Blume–Capel model on the square lattice, with J₁, J₂, J₃, J₄ and D

The infinite square lattice consists of the integer points (x, y), with metric R² = x² + y². Each site has a spin S = 0 or ±1, and H = Σ J SᵢSⱼ + Σ D Sᵢ², counting each pair once, with couplings labelled by symmetry class.

class | R² | example | pairs per site
1 | 1 | (0,0) to (1,0) | 2
2 | 2 | (0,0) to (1,1) | 2
3 | 4 | (0,0) to (2,0) | 2
4 | 5 | (0,0) to (2,1) | 4

Bound the ground-state energy per site, E₀, for (J₁, J₂, J₃, J₄, D) = (−6, −5, 3, 2, −3), (−20, −8, 8, 5, 33) and (20, 7, 17, −3, 28).

With spatial averages Q = ⟨S²⟩ and C = ⟨SᵢSⱼ⟩, the energy per site is E = 2J₁C₁ + 2J₂C₂ + 2J₃C₃ + 4J₄C₄ + DQ. An inequality that holds in every state of a small cluster can be averaged over all the cluster's symmetry images. That makes it a linear constraint on these moments in any configuration, periodic or not. Below, a, b, c, … are the values on a cluster's sites, in order, and brackets give the classes of their pairs. Each step adds a constraint that the last optimum violates, and minimizes E again. The steps were picked from a wider search, with the final certificate known.

For (−6, −5, 3, 2, −3), E = −3Q − 12C₁ − 10C₂ + 6C₃ + 8C₄. Term by term, E ≥ −39 at the moments (Q, C₁, C₂, C₃, C₄) = (1, 1, 1, −1, −1).
On the straight row a (0,0), b (1,0), c (2,0) [ab, bc in class 1; ac in 3], the integer N = a−2b+c has ⟨N⟩ = 0 and ⟨N²⟩ = 6Q − 8C₁ + 2C₃, so N(N−1) ≥ 0 gives L₁ = 3Q − 4C₁ + C₃ ≥ 0. It was −2 at the last optimum; now linear programming gives E ≥ −33 at (1, 1/2, 1, −1, −1).
On the right triangle a (0,0), b (2,0), c (1,1) [ac, bc in 2; ab in 3], (2c−a−b)(2c−a−b−1) ≥ 0 gives L₂ = 3Q − 4C₂ + C₃ ≥ 0. It was −2; now E ≥ −28 at (1, 1/2, 1/2, −1, −1).
On (0,0), (1,0), (2,1) [ab in 1; bc in 2; ac in 4], −ab + ac − bc ≥ −1 in all 3³ states, so L₃ = 1 − C₁ − C₂ + C₄ ≥ 0. It was −1; now E ≥ −20 at (1, 1/2, 1/2, −1, 0).
On the sites of L₁, −ab + ac − bc ≥ −1 in all 3³ states, so L₄ = 1 − 2C₁ + C₃ ≥ 0. It was −1; now E ≥ −18 at (1, 0, 1/2, −1, −1/2).
On (0,0), (2,0), (1,2) [ab in 3; ac, bc in 4], ab + ac + bc ≥ −1 in all 3³ states, so L₅ = 1 + C₃ + 2C₄ ≥ 0. It was −1; now E ≥ −83/5 at (1, 1/5, 3/5, −3/5, −1/5).
On the sites of L₂, ab − ac − bc ≥ −1 in all 3³ states, so L₆ = 1 − 2C₂ + C₃ ≥ 0. It was −4/5; now E ≥ −15 at (1, 1/3, 1/3, −1/3, −1/3).
The certificate is E + 15 = 6L₃ + 3L₄ + L₅ + 2L₆ + 3(1 − Q), in which no term is negative. From above, a search of periodic cells suggests S = −1 where x − y ≡ 0, 1, 2 mod 6; otherwise S = +1 (6-site cell). Per cell SᵢSⱼ sums to 4 over 12, 4 over 12, −4 over 12 and −8 over 24 pairs, which matches the optimum, so E₀ = −15.
Relative to the ordering energy (a uniformly random configuration’s energy minus this one’s), −2 + 15 = 13, the gap went 185%, 138%, 100%, 38%, 23%, 12%, 0, and dropping one constraint reopens it to 92% (L₃), 18% (L₄), 15% (L₅) or 12% (L₆). For general couplings the multipliers are (4J₄ − 2J₁ − 2J₂ − 4J₃)/3 on L₃, (J₂ + 2J₃ − 2J₁ − 2J₄)/3 on L₄, (J₁ + J₂ + 2J₃ + 4J₄)/3 on L₅, (J₁ − 2J₂ + 2J₃ − 2J₄)/3 on L₆ and −D on (1 − Q). Varying J₂ alone, the proof holds for −8 ≤ J₂ ≤ −2. Below −8 the structure is beaten by S = −1 everywhere, with moments (1, 1, 1, 1, 1). Above −2 it is beaten by S = −1 where y ≡ 0, 1 mod 4; otherwise S = +1 (4-site cell), with moments (1, 1/2, 0, 0, −1/2).

For (−20, −8, 8, 5, 33), E = 33Q − 40C₁ − 16C₂ + 16C₃ + 20C₄. With L₁ to L₆, E ≥ −14 at (0, 1/8, 1/8, 1/2, −3/4).
On (0,0), (1,0) [in class 1], (a−b)(a−b−1) ≥ 0 gives L₇ = Q − C₁ ≥ 0. It was −1/8; now E ≥ −67/5 at (1/5, 1/5, 1/5, 1/5, −3/5).
On a (0,−1), b (1,0), c (2,0), d (0,1) [bc in 1; ab, bd in 2; ad in 3; ac, cd in 4], a² + b² + c² − 2ab + 2ac + ad − 2bc − bd + cd ≥ 0 in all 3⁴ states, so L₈ = 3Q − 2C₁ − 3C₂ + C₃ + 3C₄ ≥ 0. It was −2; now E ≥ −27/5 at (11/15, 3/5, −1/5, 1/5, −3/5).
On the sites of L₁, a² + 2b² + c² − 3ab + 2ac − 3bc ≥ 0 in all 3³ states, so L₉ = 2Q − 3C₁ + C₃ ≥ 0. It was −2/15; now E ≥ −21/5 at (3/5, 3/5, −2/5, 3/5, −4/5).
On a (−1,0), b (0,0), c (1,0), d (0,2) [ab, bc in 1; ac, bd in 3; ad, cd in 4], a² + b² + c² − 2ab + 2ac + ad − 2bc − bd + cd ≥ 0 in all 3⁴ states, so L₁₀ = 3Q − 4C₁ + C₃ + 2C₄ ≥ 0. It was −8/5; now E ≥ −43/15 at (3/5, 1/5, 1/15, −3/5, −1/5).
On the sites of L₁, a² + c² − ab + 2ac − bc ≥ 0 in all 3³ states, so L₁₁ = Q − C₁ + C₃ ≥ 0. It was −1/5; now E ≥ −8/3 at (2/3, 1/3, 1/6, −1/3, −1/6).
The certificate is E + 8/3 = (8/3)L₄ + (16/3)L₈ + 5L₉ + 2L₁₀ + L₁₁. Take S = −1 where x − y ≡ 0, 1 mod 6; S = +1 for 3, 4; otherwise S = 0 (6-site cell). Per cell SᵢSⱼ sums to 4 over 12, 2 over 12, −4 over 12 and −4 over 24 pairs, which matches the optimum, so E₀ = −8/3.
Relative to the ordering energy, 22 + 8/3 = 74/3, the gap went 46%, 44%, 11%, 6.2%, 0.81%, 0, and dropping one constraint reopens it to 5.4% (L₄), 13% (L₈), 4.1% (L₉), 6.2% (L₁₀) or 0.81% (L₁₁). The simpler choice of S = 0 everywhere has moments (0, 0, 0, 0, 0), so the certificate's nonzero term is L₄ = 1, and it lies (8/3)·1 = 8/3 above the lower bound.

For (20, 7, 17, −3, 28), E = 28Q + 40C₁ + 14C₂ + 34C₃ − 12C₄. With L₁ to L₁₁, E ≥ −100 at (0, −1, −1, −1, 1).
On (0,0), (2,1) [in class 4], (b−a)(b−a−1) ≥ 0 gives L₁₂ = Q − C₄ ≥ 0. It was −1; now E ≥ −88 at (0, −1, −1, −1, 0).
On the sites of L₇, a² + b² + 2ab ≥ 0 in all 3² states, so L₁₃ = Q + C₁ ≥ 0. It was −1; now E ≥ −72 at (1, −1, −1, −1, 1).
On the sites of L₁, a² + c² + ab + 2ac + bc ≥ 0 in all 3³ states, so L₁₄ = Q + C₁ + C₃ ≥ 0. It was −1; now E ≥ −38 at (1, −1, −1, 0, 1).
On the sites of L₅, ab − ac − bc ≥ −1 in all 3³ states, so L₁₅ = 1 + C₃ − 2C₄ ≥ 0. It was −1; now E ≥ −32 at (1, −1, −1, 0, 1/2).
On a (0,0), b (1,0), c (2,0), d (−1,1), e (0,1), f (1,1), g (2,1), k (3,1), l (0,2), m (1,2), o (2,2), add these lines, whose means follow the arrows:
  2f² + a² + b² + c² + e² + g² + l² + m² + o² → 10Q
  4(ef + fg) + 3(bf + fm) + 2(ab + ae + bc + cg + el + go + lm + mo) + de + gk → 32C₁
  2(af + be + bg + cf + em + fl + fo + gm) + ad + ck + dl + ko → 20C₂
  2(ac + al + bm + co + eg + lo) + df + fk → 14C₃
Over 3¹¹ states the least sum is −6, so L₁₆ = 3 + 5Q + 16C₁ + 10C₂ + 7C₃ ≥ 0. It was −18; now E ≥ −139/15 at (1/3, 0, −7/30, −1/3, 1/3).
On the sites of L₅, a² + b² + 2ab − ac − bc ≥ 0 in all 3³ states, so L₁₇ = Q + C₃ − C₄ ≥ 0. It was −1/3; now E ≥ −17/2 at (1/2, −1/2, 1/4, 0, 1/2).
On the sites of L₁₆, add:
  2(a² + b² + c² + e² + f² + g² + l² + m² + o²) + d² + k² → 20Q
  7(ef + fg) + 4(bf + fm) + 3(de + gk) + 2(ae + cg + el + go) → 36C₁
  2(ad + be + bg + ck + dl + em + gm + ko) → 16C₂
  6bm + 4(ac + al + co + eg + lo) + 2(df + fk) → 30C₃
  −2(ag + bd + bk + ce + dm + eo + gl + km) − 4(am + bl + bo + cm) → −32C₄
Over 3¹¹ states the least sum is −14, so L₁₈ = 7 + 10Q + 18C₁ + 8C₂ + 15C₃ − 16C₄ ≥ 0. It was −3; now E ≥ −54/7 at (6/7, −1/7, 0, −5/7, 1/7).
The certificate is E + 54/7 = (341/21)L₁₄ + (97/42)L₁₅ + (25/21)L₁₆ + (67/21)L₁₇ + (11/42)L₁₈. Take S = 0 where 6x − y ≡ 0, 3 mod 14; S = −1 for 1, 4, 7, 8, 11, 12; otherwise S = +1 (14-site cell). Per cell SᵢSⱼ sums to −4 over 28, 0 over 28, −20 over 28 and 7 over 56 pairs, and the moments are (6/7, −1/7, 0, −5/7, 1/8), so −54/7 ≤ E₀ ≤ −15/2. The gap, (97/42)·(1/28) + (67/21)·(1/56) + (11/42)·(2/7) = 3/14, comes from L₁₅ = 1/28, L₁₇ = 1/56 and L₁₈ = 2/7. The search did not close it.
Relative to the ordering energy, 56/3 + 15/2 = 157/6, the gap went 354%, 308%, 246%, 117%, 94%, 6.8%, 3.8%, 0.82%, and dropping one constraint widens it to 13% (L₁₄), 1.7% (L₁₅), 42% (L₁₆), 2.4% (L₁₇) or 3.8% (L₁₈). The simpler choice of S = −1 where x − y ≡ 0, 1 mod 4; otherwise S = +1 (4-site cell) has moments (1, 0, 0, −1, 0), so the certificate's nonzero terms are L₁₆ = 1 and L₁₈ = 2, and it lies (25/21)·1 + (11/42)·2 = 12/7 above the lower bound.

The searches whose results were kept took 0.9 s.